BH⁵⁺ at a bond length of 0.8: a moment bootstrap for the energy, and which identities to add

An electron moves around two fixed nuclei on the z axis: A, of charge 5, at z = −0.4, and B, of charge 1, at z = 0.4. The boron nucleus is A, not B. The electron's distances are a from A and b from B. E is the ground-state energy. In atomic units, without the constant Coulomb energy between A and B,
  H = −∇²/2 + V, with V = −5/a − 1/b.
A large variational calculation gives E ≈ −13.7586 (computed), and the continuum starts at 0. The task is to prove a lower bound without a basis set.

The configurations are |a − b| ≤ 0.8 ≤ a + b. Let c = (a² + b² − 0.64)/(2ab), the cosine of the angle between the directions to A and B. The lowest state is unique and has no nodes, so it is a function of a and b. With Δ = ∇²,
  |∇a|² = 1, |∇b|² = 1, ∇a·∇b = c, Δa = 2/a, Δb = 2/b.

Let ψ be the lowest state, ⟨X⟩ the mean of X with weight |ψ|², and g = ∇ ln ψ. For any function f, ⟨f(H − E)⟩ = 0, which after integrating by parts reads
  ⟨f|g|²/2 + f(V − E) − Δf/4⟩ = 0.
For any vector field Y, integrating by parts gives
  ⟨Y·g + div Y/2⟩ = 0,
where div(h∇v) = ∇h·∇v + hΔv. Here Y and ∇f must stay bounded near the charges, have no jumps, and grow at most like a power, so that no boundary term is left. The bootstrap keeps a few of these identities, forgets that they come from a wave function, and allows any probability distribution of the configuration and of g that satisfies them. The bound is the lowest energy of any allowed distribution. An identity that this distribution already satisfies can't improve it alone. One that it violates may not either, if other distributions tie with it. To prove a bound, add the identities with multipliers, so that f and Y become sums. Completing the square in g gives
  ⟨f(V − E) − Δf/4 + div Y/2 − |Y|²/(2f)⟩ ≤ 0, provided that f ≥ 0.
So if the function in these brackets is nowhere negative with E₀ in place of E, then (E − E₀)⟨f⟩ ≥ 0, and E ≥ E₀. “Proved” means that this was verified rigorously for all configurations by Bernstein subdivision. Proved bounds are rounded down, and the gaps and their percentages come from the bounds and E as printed. Limits are for ε → 0⁺, and a vanishing probability can still add to a mean that is large there. The distributions are rounded, so they meet even the kept identities only to within about 3% of their terms.

Each round scans a list of 28 simple identities for single additions, taking each f with its matching Y. It also looks for groups, by adding all the identities up to some degree and, if they gain, dropping the least useful in turn. It sets aside additions that gain too little, are numerically doubtful, or would bring more than 6 new identities or 17 in all. Of the rest it keeps the one with the largest estimate of ln(old gap/new gap)/(n + 1), even if another has a better bound. Here n is the number of identities added, and the gap is to the computed E. Any other additions shown are picked afterwards, and only if their bounds are worse and don't nearly tie. The tests on the distributions also come afterwards, and play no part in the choice.

Start with (1), (2) and (3):
  (1) f = 1: ⟨|g|²⟩/2 − 5⟨1/a⟩ − ⟨1/b⟩ − E = 0.
  (2) Y = ∇a: ⟨∇a·g⟩ + ⟨1/a⟩ = 0.
  (3) Y = ∇b: ⟨∇b·g⟩ + ⟨1/b⟩ = 0.
With f = 1 and Y = 5∇a + ∇b, E ≥ −18 is proved, which leaves a gap of 4.2 to the computed E.
The allowed distribution with the lowest energy is about this one (computed), which no wave function has:
  probability 1 at a = 0.5, b = 1.3 (on the axis, on the side of A), with g = −5∇a − ∇b
  probability 5.2ε at a = 0.8 + ε, b = ε (at B), with g = −5∇a − ∇b
  probability 4ε at a = ε, b = 0.8 + ε (at A), with g = −5∇a − ∇b

Round 1. Some of the candidate identities, tested on this distribution with E = −18:
  (4) f = a²: ⟨a²|g|²⟩/2 − 3/2 − ⟨a²/b⟩ − 5⟨a⟩ − E⟨a²⟩ = 0.
    Here the left side is 4.50 − 1.50 − 3.52 − 2.50 + 4.50 ≈ 1.48.
  (5) Y = a²∇a: ⟨a²∇a·g⟩ + 2⟨a⟩ = 0.
    Here the left side is −1.50 + 1.00 ≈ −0.50.
  (6) Y = a²∇b: ⟨a²∇b·g⟩ + ⟨a²/b⟩ + ⟨ac⟩ = 0.
    Here the left side is −1.50 + 3.52 + 0.50 ≈ 2.52.
  (7) f = b²: ⟨b²|g|²⟩/2 − 3/2 − 5⟨b²/a⟩ − ⟨b⟩ − E⟨b²⟩ = 0.
    Here the left side is 30.4 − 1.5 − 29.7 − 1.3 + 30.4 ≈ 28.3.
  (8) Y = b²∇a: ⟨b²∇a·g⟩ + ⟨b²/a⟩ + ⟨bc⟩ = 0.
    Here the left side is −10.1 + 5.9 + 1.3 ≈ −2.9.
  (9) Y = b²∇b: ⟨b²∇b·g⟩ + 2⟨b⟩ = 0.
    Here the left side is −10.1 + 2.6 ≈ −7.5.
  (10) f = a: ⟨a|g|²⟩/2 − ⟨1/a⟩/2 − 5 − ⟨a/b⟩ − E⟨a⟩ = 0.
    Here the left side is 9.00 − 3.00 − 5.00 − 4.54 + 9.00 ≈ 5.46.
  (11) Y = a∇a: ⟨a∇a·g⟩ + 3/2 = 0.
    Here the left side is −3.00 + 1.50 ≈ −1.50.
  (12) Y = a∇b: ⟨a∇b·g⟩ + ⟨a/b⟩ + ⟨c⟩/2 = 0.
    Here the left side is −3.00 + 4.54 + 0.50 ≈ 2.04.
Adding identities to those kept so far would give (computed):
  (7), (8) and (9): E ≥ −14.9
  (4), (5) and (6): E ≥ −14.0
  (10), (11) and (12): E ≥ −14.5
Keep (4), (5) and (6). Leaving one of them out would give, for example (computed):
  (4) and (5) alone: no gain (meaning under about 1% of what is left to gain)
  (4) and (6) alone: E ≥ −14.2
With f = 1 + 0.031a² and Y = (5.01 − 1.4a²)∇a + (0.06 + 1.5a²)∇b, E ≥ −14.02 is proved, which leaves a gap of 0.26.

Round 2. Some of the candidate identities:
  (13) f = a²b: ⟨a²b|g|²⟩/2 − ⟨a²/b⟩/2 − 3⟨b⟩/2 − ⟨a²⟩ − 5⟨ab⟩ − ⟨ac⟩ − E⟨a²b⟩ = 0.
  (14) Y = a²b∇a: ⟨a²b∇a·g⟩ + 2⟨ab⟩ + ⟨a²c⟩/2 = 0.
  (15) Y = a²b∇b: ⟨a²b∇b·g⟩ + 3⟨a²⟩/2 + ⟨abc⟩ = 0.
  (16) f = b: ⟨b|g|²⟩/2 − ⟨1/b⟩/2 − 1 − 5⟨b/a⟩ − E⟨b⟩ = 0.
  (17) Y = b∇a: ⟨b∇a·g⟩ + ⟨b/a⟩ + ⟨c⟩/2 = 0.
  (18) Y = b∇b: ⟨b∇b·g⟩ + 3/2 = 0.
Adding identities to those kept so far would give (computed):
  (13), (14) and (15): E ≥ −13.862
  (16), (17) and (18): E ≥ −13.875
  (12): E ≥ −13.995
Keep (13), (14) and (15). Leaving one of them out would give, for example (computed):
  (13) and (14) alone: E ≥ −13.904
  (13) and (15) alone: E ≥ −13.929
With f = 1 − 0.179a² + 0.06a²b and Y = (5 − 2.4a² + 1.2a²b)∇a + (0.0782 + 1.6a² − a²b)∇b, E ≥ −13.865 is proved, which leaves a gap of 0.11.
The allowed distribution with the lowest energy is about this one (computed), which no wave function has:
  probability 0.569 at a = 0.22, b = 1.02 (on the axis, on the side of A), with g = −4.97∇a − 0.11∇b
  probability 0.37 at a = 0.32, b = 0.48 (between A and B, on the side of A), with g = −4.89∇a − 0.2∇b
  probability 0.044 at a = 0.48, b = 1.01 (on the side of A), with g = −4.86∇a − 0.22∇b
  probability 0.017 at a = 1.6, b = 0.9 (on the side of B), with g = −2.38∇a − 2.75∇b
  probability 1.1ε at a = ε, b = 0.8 + ε (at A), with g = −5∇a − 0.078∇b

Round 3. Some of the candidate identities, tested on this distribution with E = −13.865:
  (11) as above.
    Here the left side is −1.43 + 1.50 ≈ 0.07.
  (10) as above.
    Here the left side is 3.53 − 2.47 − 5.00 − 0.42 + 4.05 ≈ −0.31.
  (12) as above.
    Here the left side is −0.286 + 0.421 + 0.121 ≈ 0.256.
  (19) Y = b³∇a: ⟨b³∇a·g⟩ + ⟨b³/a⟩ + 3⟨b²c⟩/2 = 0.
    Here the left side is −3.55 + 3.54 + 0.82 ≈ 0.81.
  (17) as above.
    Here the left side is −4.08 + 4.18 + 0.12 ≈ 0.22.
Adding identities to those kept so far would give (computed):
  (11): E ≥ −13.855
  (10), (11) and (12): E ≥ −13.801
  (19): E ≥ −13.782
  (17): E ≥ −13.824
Keep (19). With f = 1 − 0.15a² + 0.324a²b and Y = (4.89801 − 1.97a² + 3a²b + 0.2b³)∇a + (0.1047 + 1.52a² − 1.7a²b)∇b, E ≥ −13.783 is proved, which leaves a gap of 0.024.
The allowed distribution with the lowest energy is about this one (computed), which no wave function has:
  probability 0.662 at a = 0.2, b = 0.85 (on the side of A), with g = −5.02∇a − 0.11∇b
  probability 0.15 at a = 0.6, b = 1.06 (on the side of A), with g = −5.21∇a − 0.003∇b
  probability 0.14 at a = 0.38, b = 0.42 (between A and B, on the side of A), with g = −4.82∇a − 0.22∇b
  probability 0.033 at a = 0.53, b = 1.33 (on the axis, on the side of A), with g = −5.5∇a + 0.096∇b
  probability 0.01 at a = 0.01, b = 0.79 (between A and B, on the side of A), with g = −5∇a − 0.1∇b
  probability 0.005 at a = 1.2, b = 0.4 (on the axis, on the side of B), with g = −3.92∇a − 1.35∇b

Round 4. Some of the candidate identities, tested on this distribution with E = −13.783:
  (18) as above.
    Here the left side is −1.57 + 1.50 ≈ −0.07.
  (16) as above.
    Here the left side is 10.8 − 0.7 − 1.0 − 20.5 + 11.5 ≈ 0.1.
  (10) as above.
    Here the left side is 3.82 − 2.50 − 5.00 − 0.40 + 4.12 ≈ 0.04.
  (12) as above.
    Here the left side is −0.446 + 0.396 + 0.113 ≈ 0.063.
  (11) as above.
    Here the left side is −1.51 + 1.50 ≈ −0.01.
  (17) as above.
    Here the left side is −4.23 + 4.11 + 0.11 ≈ −0.01.
Adding identities to those kept so far would give (computed):
  (18): no gain
  (10), (12) and (16): E ≥ −13.7695
  (11): E ≥ −13.7808
  (16), (17) and (18): E ≥ −13.7799
Keep (10), (12) and (16). Leaving one of them out would give, for example (computed):
  (12) and (16) alone: E ≥ −13.7744
  (10) and (16) alone: E ≥ −13.7806
With f = 1 + 0.054a + 0.027b − 0.366a² + 0.191a²b and Y = (5.0794 − 2.844a² + 1.9a²b + 0.11b³)∇a + (0.0574 + 0.3a + 0.92a² − 1.01a²b)∇b, E ≥ −13.7699 is proved, which leaves a gap of 0.011.

Round 5. Some of the candidate identities:
  (20) f = ab: ⟨ab|g|²⟩/2 − ⟨a/b⟩/2 − ⟨b/a⟩/2 − ⟨a⟩ − 5⟨b⟩ − ⟨c⟩/2 − E⟨ab⟩ = 0.
  (21) Y = ab∇b: ⟨ab∇b·g⟩ + 3⟨a⟩/2 + ⟨bc⟩/2 = 0.
Adding identities to those kept so far would give (computed):
  (11): no gain
  (9): E ≥ −13.7692
  (21): no gain
  (17): no gain
  (7), (9), (18) and (20): E ≥ −13.7654
Keep (7), (9), (18) and (20). Leaving one of them out would give, for example (computed):
  (7), (9) and (18) alone: E ≥ −13.7675
  (7), (18) and (20) alone: E ≥ −13.7662
With f = 1 + 0.1a + 0.051b − 0.5382a² − 0.08ab − 0.02b² + 0.485a²b and Y = (5.15211 − 3.657a² + 3.25a²b + 0.012b³)∇a + (0.0749 + 0.35a − 0.066b + 0.837a² + 0.02b² − 0.73a²b)∇b, E ≥ −13.7657 is proved, which leaves a gap of 0.0071.

With 17 identities, the gap is 0.17% of the first one, and 0.052% of the binding energy.